Gap of a frustration-free condensate with 4 modes

N bosons with annihilators a, b, c, d have the Hamiltonian H/N, where H = B₁†B₁ + B₂†B₂ + B₃†B₃ + B₄†B₄ + B₅†B₅ + B₆†B₆ + B₇†B₇ and
B₁ = a² − ab
B₂ = ab − b²
B₃ = ab − bc
B₄ = ac − bc
B₅ = ac − c²
B₆ = ad − cd
B₇ = bd − cd
Bound the least nonzero level Δ as N → ∞.

All bounds are rounded outwards (lower ones down, upper ones up). The percentage width comes from the printed bounds.

H is a sum of positive terms hᵢⱼ, one for each pair of particles. On monomials in the creation operators it acts by differentiation, and is an integer matrix. It conserves n(d). Two particles: H = [[2,−1,0,0,0,0], [−2,3,0,−2,−1,0], [0,0,2,0,−1,−2], [0,−1,0,2,0,0], [0,−1,−1,0,2,0], [0,0,−1,0,0,2]] on a²,ab,ac,b²,bc,c²; H = [[1,0,−1], [0,1,−1], [−1,−1,2]] on ad,bd,cd; and H = 0 on any other pair. So a pair term has norm at most 4.835.

Upper bounds. A condensate φ on which every B vanishes has zero energy. Move one boson to an eigenvector of the weighted sum of ∇B∇Bᵀ/|φ|². That state is an eigenstate of H/N up to an error of order 1/√N, so each nonzero eigenvalue x is at least Δ. A search for condensates with low x gave these examples. By amplitudes a:b:c:d,
0:0:0:1 has [[1,0,−1,0], [0,1,−1,0], [−1,−1,2,0], [0,0,0,0]], x²(x − 1)(x − 3) = 0, so Δ ≤ 1.
1:1:1:0 has [[5,−3,−2,0], [−3,3,0,0], [−2,0,2,0], [0,0,0,0]]/3, x²(3x² − 10x + 6) = 0, so Δ ≤ (5 − √7)/3 ≤ 0.78475.
6:6:6:1 has [[181,−108,−73,0], [−108,109,−1,0], [−73,−1,74,0], [0,0,0,0]]/109, x²(11881x² − 39676x + 24195) = 0, so Δ ≤ 0.8029.
1:1:1:1 has [[6,−3,−3,0], [−3,4,−1,0], [−3,−1,4,0], [0,0,0,0]]/4, x²(4x − 5)(4x − 9) = 0, so Δ ≤ 5/4.
1:1:1:2 has [[9,−3,−6,0], [−3,7,−4,0], [−6,−4,10,0], [0,0,0,0]]/7, x²(49x² − 182x + 162) = 0, so Δ ≤ (13 − √7)/7 ≤ 1.480.

Lower bounds. H² sums products of pair terms that coincide (≥ 0), share one particle (T) or are disjoint (R ≥ 0). If T + tR ≥ κH for n particles and some fixed t, averaging over the n-subsets of N particles gives T + tR(n − 3)/(N − 3) ≥ κH(N − 2)/(n − 2). For large N the left side is at most H², so Δ ≥ κ/(n − 2). For n = 3, κ is the least generalized eigenvalue away from the zero mode. On the classes of connected states on which H acts:
a³,a²b,a²c,ab²,abc,ac²,b³,b²c,bc²,c³: H = [[6,−2,0,0,0,0,0,0,0,0], [−6,8,0,−4,−1,0,0,0,0,0], [0,0,6,0,−2,−2,0,0,0,0], [0,−4,0,8,0,0,−6,−2,0,0], [0,−2,−4,0,7,0,0,−4,−4,0], [0,0,−2,0,0,6,0,0,−2,−6], [0,0,0,−2,0,0,6,0,0,0], [0,0,0,−2,−2,0,0,6,0,0], [0,0,0,0,−2,−2,0,0,6,0], [0,0,0,0,0,−2,0,0,0,6]], T = [[30,−18,0,6,1,0,0,0,0,0], [−54,60,2,−44,−10,0,18,10,4,0], [0,2,28,0,−17,−16,0,6,10,12], [18,−44,0,62,6,0,−54,−18,0,0], [6,−20,−34,12,48,12,0,−34,−34,0], [0,0,−16,0,6,36,0,0,−16,−48], [0,6,0,−18,0,0,30,2,0,0], [0,10,6,−18,−17,0,6,30,4,0], [0,4,10,0,−17,−16,0,4,30,6], [0,0,4,0,0,−16,0,0,2,30]], (κ − 4)(144κ⁸ − 5100κ⁷ + 73827κ⁶ − 564156κ⁵ + 2451022κ⁴ − 6061402κ³ + 8023391κ² − 4755202κ + 651064) = 0, κ = 0.1894
a²d,abd,acd,b²d,bcd,c²d: H = [[4,−1,−1,0,0,0], [−2,5,−1,−2,−2,0], [−2,−1,5,0,−1,−4], [0,−1,0,4,−1,0], [0,−2,−1,−2,5,−2], [0,0,−2,0,−1,6]], T = [[10,−4,−5,0,2,4], [−8,16,−4,−6,−9,8], [−10,−4,22,4,−1,−28], [0,−3,2,10,−5,2], [4,−9,−1,−10,20,−14], [4,4,−14,2,−7,28]], 125κ⁵ − 1895κ⁴ + 10522κ³ − 26298κ² + 28964κ − 11174 = 0, κ = 0.8601
ad²,bd²,cd²: H = [[2,0,−2], [0,2,−2], [−2,−2,4]], T = [[4,2,−6], [2,4,−6], [−6,−6,12]], (κ − 1)(κ − 3) = 0, κ = 1
So Δ ≥ 0.189.
For n = 4, t = 1, κ is the least generalized eigenvalue away from the zero mode. On the classes of connected states on which H acts:
the 15 states connected to a⁴: κ = 0.7737
the 10 states connected to a³d: κ = 1.849
a²d²,abd²,acd²,b²d²,bcd²,c²d²: H = [[6,−1,−2,0,0,0], [−2,7,−2,−2,−3,0], [−4,−2,8,0,−1,−6], [0,−1,0,6,−2,0], [0,−3,−1,−4,8,−4], [0,0,−3,0,−2,10]], T + R = [[32,−6,−20,0,4,12], [−12,44,−18,−8,−28,24], [−40,−18,72,8,4,−84], [0,−4,4,32,−20,8], [8,−28,4,−40,68,−56], [12,12,−42,8,−28,96]], (κ − 4)(1067κ⁴ − 29688κ³ + 285388κ² − 1100288κ + 1375808) = 0, κ = 2.422
ad³,bd³,cd³: H = [[3,0,−3], [0,3,−3], [−3,−3,6]], T + R = [[12,6,−18], [6,12,−18], [−18,−18,36]], (κ − 2)(κ − 6) = 0, κ = 2
So Δ ≥ 0.386.

Lower bounds on Δ as n grows. Knabe's version uses only the n-particle gap ε and the pair term's norm, and the other columns are κ/(n − 2):
n | largest matrix | gap ε of H ≥ | Knabe (ε − 4.835)/(n − 2) | t = 0 | t = 1 | t = 100 | seconds
3 | 10 | 1.29 | none | 0.189 | 0.189 | 0.189 | 0.04
4 | 15 | 2.097 | none | 0.313 | 0.386 | 0.762 | 0.06
5 | 21 | 2.899 | none | 0.390 | 0.491 | 0.774 | 0.06
7 | 36 | 4.487 | none | 0.484 | 0.596 | 0.7799 | 0.09
10 | 66 | 6.853 | 0.252 | 0.562 | 0.663 | 0.7820 | 0.2
15 | 136 | 10.78 | 0.457 | 0.628 | 0.709 | 0.7832 | 0.4
25 | 351 | 18.63 | 0.599 | 0.686 | 0.741 | 0.78389 | 3

So 0.78389 ≤ Δ ≤ 0.78475, a width of 0.11% of the upper bound. A worst state (uncertified) at n = 25, t = 100 has mean composition 32:34:34:≈0%, against 33:33:33:0% (100% in all before rounding) for the best condensate above.